Heat-bath dynamics of the Blume–Emery–Griffiths chain

Each site of an infinite chain has a spin +, 0 or −. There may be no bond +− or −+. A configuration's weight has a factor 3 for each bond ++ or −−, 4 for each spin 0 and 2 for each spin +. At rate 1 each site is redrawn given all the others. Bound the generator's gap Δ in equilibrium.

All bounds are rounded outwards (lower ones down, upper ones up). The percentage width comes from the printed bounds, as does the percentage after “at least”, which is rounded down.

Minus the generator is H = Σhᵢ, with projectors hᵢ = 1 − (conditional average over site i). In each context, with a dot for that site, the odds of +:0:− are
9:2:0 in +·+
3:2:0 in +·0 0·+
2:4:1 in 0·0
0:4:3 in 0·− −·0
0:4:9 in −·−
Elsewhere its value is forced.
The moves connect all fillings of 2 or more sites, so only constants are invariant.

Path coupling gives Δ ≥ κ if a one-site difference between two copies always heals faster, by κ, than it spreads. The same update rule extends to forbidden configurations, so the copies may pass through those. The difference heals at rate 1, and spreads at the total variation by which it shifts a neighbour's law. When the site beyond is +, 0, −, that is:
difference | either side | worst total
+/0 | 12/55, 11/35, 3/7 | 6/7
+/− | 9/11, 3/5, 9/13 | 18/11
0/− | 3/5, 2/7, 24/91 | 6/5
So κ = 1 − 18/11 = −7/11, which fails.

H² is H plus anticommutators, and only nearby ones can be negative. They obey {hᵢ,hⱼ} ≥ −c(hᵢ + hⱼ), with c the largest canonical correlation below 1 between the two sites, given the rest. The leading cases, one for each nonzero value:
context | joint weights | c²
+··+ | [[27,6,0], [6,4,0], [0,0,0]] | 72²/(33·10·33·10) = 0.0476
+··0 | [[9,6,0], [2,4,1], [0,0,0]] | 27/175
+··− | [[0,6,0], [0,4,3], [0,0,0]] | 18²/(6·7·10·3) = 9/35
0··0 | [[12,8,0], [8,16,4], [0,4,3]] | 60025x² − 15729x + 144 = 0, x = 0.253
0··− | [[0,8,0], [0,16,12], [0,4,9]] | 18/91
−··− | [[0,0,0], [0,16,12], [0,12,27]] | 288²/(28·39·28·39) = 0.0696
So c ≤ 0.508: H² ≥ (1 − 2c)H has coefficient −0.016 and fails.

The transfer matrix on +, 0, − is [[6,4,0], [2,4,1], [0,4,3]]. From (x − 4)(x² − 9x + 6) = 0 its top eigenvalue is (9 + √57)/2, with left vector (1, 1.137, 0.2156) and right (1, 0.5687, 0.4313). Unrounded, these give P(++) = 0.417, P(+0) = 0.158, P(0+) = 0.158, P(00) = 0.180, P(0−) = 0.034, P(−0) = 0.034, P(−−) = 0.019.

Upper bounds. A test function Σₓe^(ikx)uₓ gives Δ ≤ f/S, its Dirichlet form over its variance, per site. Below, [w] is 1 where the string w occurs and 0 elsewhere. For u = spin at k = 0, f sums probability × rate × |change|² over one direction of each move that contributes: +(0→+)+ 0.0671 × 9/11 × 1; +(0→+)0 0.0764 × 3/5 × 1; 0(0→+)+ 0.0764 × 3/5 × 1; 0(0→+)0 0.0869 × 2/7 × 1; 0(−→+)0 0.0217 × 2/7 × 4; 0(−→0) 0.0341 × 4/7 × 1; −(−→0)0 0.0124 × 4/7 × 1; −(−→0)− 0.00703 × 4/13 × 1. S is the Fourier sum of the covariances at all distances, and both come from unrounded values. The best few distinct bounds from each length of string, with k the best multiple of π/2 or π/3 for each u:
u | mean | covariance at distance 0, 1, … | k | S | f | Δ ≤
spin | 0.521 | 0.356, 0.164, 0.0788 | 0 | 0.990 | 0.225 | 0.228
[+] | 0.575 | 0.244, 0.0864, 0.0390 | 0 | 0.567 | 0.178 | 0.314
[−] | 0.0534 | 0.0506, 0.0165, 0.00729 | 0 | 0.1116 | 0.03490 | 0.313
[+] − [0] | 0.203 | 0.905, 0.239, 0.0983 | 0 | 1.76 | 0.721 | 0.410
[++] | 0.417 | 0.243, 0.128, 0.0454 | 0 | 0.670 | 0.311 | 0.465
[−−] | 0.0194 | 0.0190, 0.00665, 0.00217 | 0 | 0.04032 | 0.02276 | 0.565
[+++] | 0.302 | 0.211, 0.128, 0.0676 | 0 | 0.6908 | 0.4182 | 0.606
[0−−] | 0.0124 | 0.0122, −0.000153, −0.000153 | 0 | 0.01208 | 0.01016 | 0.842
Optimizing u on 2, 3, 4, 5, 6 sites (4, 10, 24, 58, 140 parameters, 0.2 s) gives Δ ≤ 0.207, 0.201, 0.199, 0.1983, 0.1981 at k = 0.

Lower bounds. Let εₘ be the least nonzero level of m consecutive terms with the worst fixed boundary. Terms more than 1 apart commute, so their products are ≥ 0, and ‖h‖ ≤ 1. Squaring the block and adding its translates, as Knabe did, then gives Δ ≥ (mεₘ − 1)/(m − 1). Gosset and Mozgunov's weights j(m + 1 − j) on the terms give (28/27)(ε₆ − 3/28) at m = 6. A semidefinite program also finds a γ for which H² − γH splits into positive m-term pieces and positive distant products, so Δ ≥ γ.
m | largest matrix | εₘ ≥ | that boundary | Knabe | Gosset–Mozgunov | unknowns in the program | γ | seconds
2 | 7 | 0.4929 | +…− | none | none | 9 | fails (≈ −0.0045) | 0.03
3 | 17 | 0.3461 | 0…0 | 0.0191 | 0.0640 | 79 | 0.128 | 0.08
4 | 41 | 0.2808 | 0…− | 0.0410 | 0.0961 | 528 | 0.172 | 0.3
5 | 99 | 0.2441 | 0…− | 0.0551 | 0.110 | 3244 | 0.1883 | 9.8
6 | 239 | 0.2199 | −…− | 0.0638 | 0.116 | – | not run | 0.1

So 0.1883 ≤ Δ ≤ 0.1981, a width of 4.9% of the upper bound. The level ε₆ exceeds Δ by at least 11%.